BH₂⁶⁺ as a symmetric line: a lower bound from the local energy, built term by term

An electron moves around these fixed nuclei, with positions (x, y, z) in bohr:
  1: charge 5 at (0, 0, 0)
  2: charge 1 at (0, 0, 0.32)
  3: charge 1 at (0, 0, −0.32)
E is the ground-state energy. In atomic units, without the constant repulsion between the nuclei, H = −∇²/2 + V, where V is the sum over the nuclei of −(charge)/(distance from the nucleus). Write Δ for ∇².
A variational calculation with many Gaussians gives E ≈ −18.216 (computed). The task is to prove a lower bound without a basis set.

Terms that are alike share a coefficient, and are written as sums:
  Σ is over all the nuclei
  Σ_A is over nucleus 1
  Σ_B is over nuclei 2 and 3
  Σ_K is over the pairs (1, 2) and (1, 3), 0.32 apart
  Σ_L is over the pair (2, 3), 0.64 apart
  Σ_T is over the triple (1, 2, 3)
Inside a sum, a, b and d are the electron's distances from the first, second and third nucleus. So |∇a| = 1 and Δa = 2/a, and c = ∇a·∇b is the cosine of the angle between the directions to the two nuclei. Also r² = x² + y² + z².

The local energy of φ = exp(−S) is
  W = Hφ/φ = V + ΔS/2 − |∇S|²/2.
For any state ψ, integration by parts gives ⟨ψ|H − W|ψ⟩ = ∫|∇ψ − ψ∇φ/φ|²/2 ≥ 0, so E ≥ inf W (Barta's inequality). Here S must be finite inside the region. It may have cusps, but no kink across a surface, which would add a delta function to W. W is concave in the coefficients of S, so optimizing them is a convex problem with one constraint for each configuration, and only a few constraints are active. Adding a multiple of f to S changes W at the rate Δf/2 − ∇S·∇f. It can raise the best bound by at most its coefficient times the sum of these rates, weighted by the active constraints' Lagrange multipliers. Limits are for ε → 0⁺. Where W diverges, the constraint is that its leading coefficient is not negative, and the rates are those of that coefficient. The rates use the printed coefficients. Multipliers and optimized values are only computed. The multipliers add up to 1, apart from those where W diverges, and negligible ones are left out. “Proved” means that W ≥ the bound was verified for all configurations by interval arithmetic on boxes, with 1/r as a coordinate far away, and with each pole bounded through its coefficient. Proved bounds are rounded down, and the gaps and their percentages come from the bounds and E as printed.

Start with S = α Σ_A(a) + β Σ_B(a), a product of orbitals on all the nuclei. W's poles at the nuclei must not be negative, so α ≥ 5 and β ≥ 1. But far away all the ∇a are parallel, so |∇S|² tends to at least 49, and the best bound is only −49/2. S needs each cusp only near its own nucleus.

Each new term comes from a scan of simple ones, with additive constants sized from the variational calculation. Every candidate in turn is added, with all the coefficients roughly optimized, and one is picked by how close its bound comes to the computed E, with a penalty for a long formula. The other candidates shown are sampled afterwards, favouring those that gain, but leaving out any that beat it or nearly tie. Pairs of the candidates shown are tried too, though some may be skipped. A pair is kept only if it looks clearly better than those tried that include the term picked and have no tiny coefficient. The search also tries dropping a term that it added earlier. These tries are reported only when they are adopted.

Round 1. About 130 candidates are tried for a term γf, including these:
  f = ln(10 Σ_A(exp(−4a)) + Σ_B(exp(−4a))).
  f = ln(1.5 Σ_A(exp(−10a)) + Σ_B(exp(−10a))).
  f = Σ_L(ln(0.2 + (a − b)²)), Δf = Σ_L(4(a − b)/(a(0.2 + (a − b)²)) − 4(a − b)/(b(0.2 + (a − b)²)) + 4(1 − c)/(0.2 + (a − b)²) + 8(a − b)²(c − 1)/(0.2 + (a − b)²)²).
  f = Σ_T(abd/(a + b + d)²).
  f = ln(2 Σ_A(exp(−6a)) + Σ_B(exp(−6a))).
  f = 1/Σ(1/(1 + a)), for which, with m for the sum, ∇m = Σ((−1/(1 + a)²)∇a), Δm = Σ(2/(1 + a)³ − 2/(a(1 + a)²)) and Δf = 2|∇m|²/m³ − Δm/m².
With all the coefficients optimized again:
  f | best γ | bound
  ln(10 Σ_A(exp(−4a)) + Σ_B(exp(−4a))) | −0.84 | −18.42
  ln(1.5 Σ_A(exp(−10a)) + Σ_B(exp(−10a))) | −0.070 | −18.72
  Σ_L(ln(0.2 + (a − b)²)) | −0.17 | −20.75
  Σ_T(abd/(a + b + d)²) | 4.5 | −19.46
  ln(2 Σ_A(exp(−6a)) + Σ_B(exp(−6a))) | −0.16 | −18.51
  1/Σ(1/(1 + a)) | 8.2 | −18.94
Keep ln(10 Σ_A(exp(−4a)) + Σ_B(exp(−4a))), so that S = α Σ_A(a) + β Σ_B(a) + γ ln(10 Σ_A(exp(−4a)) + Σ_B(exp(−4a))).
With γ = −0.83, β = 0.28 and α = 1.86, E ≥ −18.425 is proved, which leaves a gap of 0.21 to the computed E.
At the optimum, the active constraints are:
  (1) (0.2, 0, 0.18), 0.24 from nucleus 2: multiplier 1
  (2) (ε, 0, 0), on nucleus 1: εW → α − 3.79γ − 5 (to three digits), multiplier 1.5

Round 2. About 110 candidates are tried for a term δf, including these:
  f = Σ_L(1/(a + b)), Δf = Σ_L(−2/(a(a + b)²) − 2/(b(a + b)²) + 4(1 + c)/(a + b)³).
  f = Σ_K(ln(0.2 + (a − b)²)), Δf = Σ_K(4(a − b)/(a(0.2 + (a − b)²)) − 4(a − b)/(b(0.2 + (a − b)²)) + 4(1 − c)/(0.2 + (a − b)²) + 8(a − b)²(c − 1)/(0.2 + (a − b)²)²).
  f = ln(Σ(a)), for which, with m for the sum, ∇m = Σ((1)∇a), Δm = Σ(2/a) and Δf = Δm/m − |∇m|²/m².
  f = 1/Σ(1/(0.1 + a)), for which, with m for the sum, ∇m = Σ((−1/(0.1 + a)²)∇a), Δm = Σ(2/(0.1 + a)³ − 2/(a(0.1 + a)²)) and Δf = 2|∇m|²/m³ − Δm/m².
With all the coefficients optimized again:
  f | rates at (1), (2) | weighted sum | best δ | bound
  Σ_L(1/(a + b)) | 3.5, 0 | 3.5 | 0.046 | −18.268
  Σ_K(ln(0.2 + (a − b)²)) | 4.8, −4.2 | −1.5 | −0.014 | −18.393
  ln(Σ(a)) | −3.7, 1.6 | −1.3 | −0.093 | −18.301
  1/Σ(1/(0.1 + a)) | −0.38, 0.46 | 0.31 | 0.17 | −18.378
Keep Σ_L(1/(a + b)), so that S = α Σ_A(a) + β Σ_B(a) + γ ln(10 Σ_A(exp(−4a)) + Σ_B(exp(−4a))) + δ Σ_L(1/(a + b)).
With δ = 0.046, γ = −0.794, β = 0.36 and α = 1.9914, E ≥ −18.27 is proved, which leaves a gap of 0.054.
At the optimum, the active constraints are:
  (1) (0.29, 0, 0.25), 0.30 from nucleus 2: multiplier 0.54
  (2) (0.14, 0, 0), 0.14 from nucleus 1: multiplier 0.33
  (3) (0, 0, 0.2), 0.12 from nucleus 2: multiplier 0.13
  (4) (ε, 0, 0), on nucleus 1: εW → α − 3.79γ − 5 (to three digits), multiplier 0.82

Round 3. About 100 candidates are tried for a term ηf, including these:
  f = Σ_L(ln(a² + b²)), Δf = Σ_L(12/(a² + b²) − 4a²/(a² + b²)² − 4b²/(a² + b²)² − 8abc/(a² + b²)²).
  f = Σ_L((a − b)⁴), Δf = Σ_L(8(a − b)³/a − 8(a − b)³/b + 24(1 − c)(a − b)²).
  f = 1/Σ(a), for which, with m for the sum, ∇m = Σ((1)∇a), Δm = Σ(2/a) and Δf = 2|∇m|²/m³ − Δm/m².
  f = ln(Σ(exp(−10a))), for which, with m for the sum, ∇m = Σ((−10 exp(−10a))∇a), Δm = Σ((100 − 20/a) exp(−10a)) and Δf = Δm/m − |∇m|²/m².
  f = ln(0.7 Σ_A(exp(−10a)) + Σ_B(exp(−10a))).
With all the coefficients optimized again:
  f | rates at (1), (2), (3), (4) | weighted sum | best η | bound
  Σ_L(ln(a² + b²)) | −9.5, 10, 4.7, 0 | −1.2 | −0.0020 | −18.267
  Σ_L((a − b)⁴) | 0.57, 0, −0.062, 0 | 0.30 | 0.030 | −18.263
  1/Σ(a) | 6.46, 0.601, −13.7, −2.44 | −0.095 | no gain (meaning under about 1% of what is left to gain)
  ln(Σ(exp(−10a))) | 20, −5.7, −45, −9.2 | −4.5 | −0.0036 | −18.260
  ln(0.7 Σ_A(exp(−10a)) + Σ_B(exp(−10a))) | 17, −1.8, −59, −9.0 | −6.5 | −0.0031 | −18.253
Keep ln(0.7 Σ_A(exp(−10a)) + Σ_B(exp(−10a))), so that S = α Σ_A(a) + β Σ_B(a) + γ ln(10 Σ_A(exp(−4a)) + Σ_B(exp(−4a))) + δ Σ_L(1/(a + b)) + η ln(0.7 Σ_A(exp(−10a)) + Σ_B(exp(−10a))).
With η = −0.003, δ = 0.05, γ = −0.724, β = 0.3703 and α = 2.23, E ≥ −18.254 is proved, which leaves a gap of 0.038.
At the optimum, the active constraints are:
  (1) (0.155, 0, 0.127), 0.20 from nucleus 1: multiplier 0.68
  (2) (0.3, 0, 0.46), 0.33 from nucleus 2: multiplier 0.26
  (3) (0, 0, 0.21), 0.11 from nucleus 2: multiplier 0.05
  (4) (0, 0, 0.62), 0.30 from nucleus 2: multiplier 0.01
  (5) (ε, 0, 0), on nucleus 1: εW → α − 3.79γ − 8.96η − 5 (to three digits), multiplier 1.1

Round 4. About 80 candidates are tried for a term ζf, including these:
  f = ln(0.2 Σ_A(exp(−4a)) + Σ_B(exp(−4a))).
  f = Σ_A(1/(0.02 + a²)), Δf = Σ_A(8a²/(0.02 + a²)³ − 6/(0.02 + a²)²).
  f = z²/√(0.2 + r²), Δf = −7z²/((0.2 + r²)√(0.2 + r²)) + 3r²z²/((0.2 + r²)²√(0.2 + r²)) + 2/√(0.2 + r²).
  f = ln(Σ(1/(0.1 + a))), for which, with m for the sum, ∇m = Σ((−1/(0.1 + a)²)∇a), Δm = Σ(2/(0.1 + a)³ − 2/(a(0.1 + a)²)) and Δf = Δm/m − |∇m|²/m².
With all the coefficients optimized again:
  f | rates at (1), (2), (3), (4), (5) | weighted sum | best ζ | bound
  ln(0.2 Σ_A(exp(−4a)) + Σ_B(exp(−4a))) | −1.8, 10, −34, 11, −1.1 | −1.4 | −0.0013 | −18.251
  Σ_A(1/(0.02 + a²)) | 480, 68, 390, 49, 0 | 360 | 0.000024 | −18.245
  z²/√(0.2 + r²) | 0.17, −4.2, −2.5, −7.2, 0 | −1.2 | −0.0046 | −18.249
  ln(Σ(1/(0.1 + a))) | 3.6, 7.1, −17, 8.0, −6.8 | −4.0 | −0.00062 | −18.251
Keep Σ_A(1/(0.02 + a²)), so that S = α Σ_A(a) + β Σ_B(a) + γ ln(10 Σ_A(exp(−4a)) + Σ_B(exp(−4a))) + δ Σ_L(1/(a + b)) + η ln(0.7 Σ_A(exp(−10a)) + Σ_B(exp(−10a))) + ζ Σ_A(1/(0.02 + a²)).
With ζ = 0.00003, η = −0.0032, δ = 0.047, γ = −0.711, β = 0.3646 and α = 2.2796, E ≥ −18.246 is proved, which leaves a gap of 0.030.
At the optimum, the active constraints are:
  (1) (0.17, 0, 0.14), 0.22 from nucleus 1: multiplier 0.47
  (2) (0.091, 0, 0.001), 0.091 from nucleus 1: multiplier 0.23
  (3) (0.28, 0, 0.42), 0.30 from nucleus 2: multiplier 0.17
  (4) (0, 0, 0.59), 0.27 from nucleus 2: multiplier 0.1
  (5) (0, 0, 0.22), 0.10 from nucleus 2: multiplier 0.03

Round 5. About 70 candidates are tried for a term κf, including these:
  f = Σ_L((a − b)²/(a + b)²), Δf = Σ_L(4(a − b)/(a(a + b)²) − 4(a − b)/(b(a + b)²) + 4(1 − c)/(a + b)² − 4(a − b)²/(a(a + b)³) − 4(a − b)²/(b(a + b)³) + 12(1 + c)(a − b)²/(a + b)⁴).
  f = Σ_K(ln(0.05 + ab)), Δf = Σ_K(2a/(b(0.05 + ab)) + 2b/(a(0.05 + ab)) + 2c/(0.05 + ab) − a²/(0.05 + ab)² − b²/(0.05 + ab)² − 2abc/(0.05 + ab)²).
  f = z²/(0.02 + r²)², Δf = 2/(0.02 + r²)² − 28z²/(0.02 + r²)³ + 24r²z²/(0.02 + r²)⁴.
  f = ln(Σ(1/(0.3 + a²))), for which, with m for the sum, ∇m = Σ((−2a/(0.3 + a²)²)∇a), Δm = Σ(8a²/(0.3 + a²)³ − 6/(0.3 + a²)²) and Δf = Δm/m − |∇m|²/m².
With all the coefficients optimized again:
  f | rates at (1), (2), (3), (4), (5) | weighted sum | best κ | bound
  Σ_L((a − b)²/(a + b)²) | 0.64, 8.4, 2.1, 3.5, −44 | 1.6 | 0.0019 | −18.2435
  Σ_K(ln(0.05 + ab)) | −8.3, 38, −25, −28, 22 | −1.6 | −0.00063 | −18.2448
  z²/(0.02 + r²)² | −25, 1200, 36, 34, −450 | 260 | 0.000049 | −18.2408
  ln(Σ(1/(0.3 + a²))) | −1.3, −4.1, 4.1, 4.5, −4.4 | −0.54 | −0.011 | −18.2416
Keep z²/(0.02 + r²)², so that S = α Σ_A(a) + β Σ_B(a) + γ ln(10 Σ_A(exp(−4a)) + Σ_B(exp(−4a))) + δ Σ_L(1/(a + b)) + η ln(0.7 Σ_A(exp(−10a)) + Σ_B(exp(−10a))) + ζ Σ_A(1/(0.02 + a²)) + κz²/(0.02 + r²)².
With κ = 0.00005, ζ = 0.000053, η = −0.0035, δ = 0.0437, γ = −0.706, β = 0.362 and α = 2.2938, E ≥ −18.242 is proved, which leaves a gap of 0.026.

In all, S = 2.2938 Σ_A(a) + 0.362 Σ_B(a) − 0.706 ln(10 Σ_A(exp(−4a)) + Σ_B(exp(−4a))) + 0.0437 Σ_L(1/(a + b)) − 0.0035 ln(0.7 Σ_A(exp(−10a)) + Σ_B(exp(−10a))) + 0.000053 Σ_A(1/(0.02 + a²)) + 0.00005z²/(0.02 + r²)²
gives E ≥ −18.242. The gap is 0.14% of the binding energy, −E.